Is there a gap in a weighted Motzkin chain?

Each site of an infinite chain has the states |0⟩, |u⟩, |d⟩, and H = Σhᵢ, where hᵢ acts on 2 consecutive sites as P₁ + P₂ + P₃, with orthogonal projectors on
P₁: 2|0u⟩ − |u0⟩
P₂: 2|d0⟩ − |0d⟩
P₃: |00⟩ − 2|ud⟩
Bound Δ, the infimum of the positive spectrum over all finite defects and domain walls between zero-energy states.

All bounds are rounded outwards (lower ones down, upper ones up).

The moves conserve the count N(u) − N(d). Up to period 3, the repeating patterns on which no term acts are u and d.

Upper bounds. H maps a finite defect in such patterns only to other shapes and positions of it, and any positive level among these is at least Δ (z is the Bloch phase per step, tried at ±1). A search of hundreds of defects for low levels gave these examples:
- …uuu 0 uuu… only hops, in steps of 1. On it 5H = 5 − 2z − 2z⁻¹. At z = 1 this is 1/5.
- …uuu 0uuu00d uuu… reaches more than 1000 shapes. Keeping 3, 10, 40, 200, 1000 of them, always adding the narrowest neighbour (widths up to 7, 7, 7, 8, 12), and minimizing ⟨H²⟩/⟨H⟩, which ignores zero modes, gives Δ ≤ 1.58, 0.337, 0.116, 0.0496, 0.0466, the last at z = 1.

On 3 sites, h₁+h₂ splits the strings on which it acts into connected classes:
000 0ud u0d ud0: [[2,−2,0,−2], [−2,8,−2,0], [0,−2,2,−2], [−2,0,−2,8]]/5, eigenvalues 0, 2/5, 8/5, 2
00u 0u0 u00 uud udu (and 1 more with this spectrum): [[5,−2,0,0,−2], [−2,5,−2,0,0], [0,−2,2,−2,0], [0,0,−2,4,0], [−2,0,0,0,4]]/5, characteristic polynomial x(625x⁴ − 2500x³ + 3525x² − 2050x + 404), eigenvalues 0, 0.416, 0.863, 1.14, 1.58
0uu u0u uu0 (and 1 more with this spectrum): [[4,−2,0], [−2,5,−2], [0,−2,1]]/5, eigenvalues 0, 3/5, 7/5
0du d0u du0: [[1,−2,0], [−2,8,−2], [0,−2,1]]/5, eigenvalues 0, 1/5, 9/5

Lower bounds. Let εₘ be the least nonzero level of m consecutive terms with open ends. Terms more than 1 apart commute, so their products are ≥ 0, and ‖h‖ ≤ 1. Squaring the block and adding its translates, as Knabe did, then gives Δ ≥ (mεₘ − 1)/(m − 1), which no length below makes positive. A semidefinite program also looks for a γ for which H² − γH splits into positive m-term pieces and positive distant products, so Δ ≥ γ.
m | largest matrix | εₘ ≥ | in the class of | unknowns in the program | γ | seconds
2 | 5 | 1/5 | 0du | 3 | fails (≈ −0.34) | 0.02
3 | 12 | 0.0834 | 00du | 35 | fails (≈ −0.16) | 0.03
4 | 30 | 0.0292 | 000du | 300 | fails (≈ −0.085) | 0.1
5 | 76 | 0.00837 | 0000du | 2394 | fails (≈ −0.052) | 5
6 | 196 | 0.00185 | 00000du | – | not run | 0.2

So Δ ≤ 0.0466, and none of these lower bounds is positive.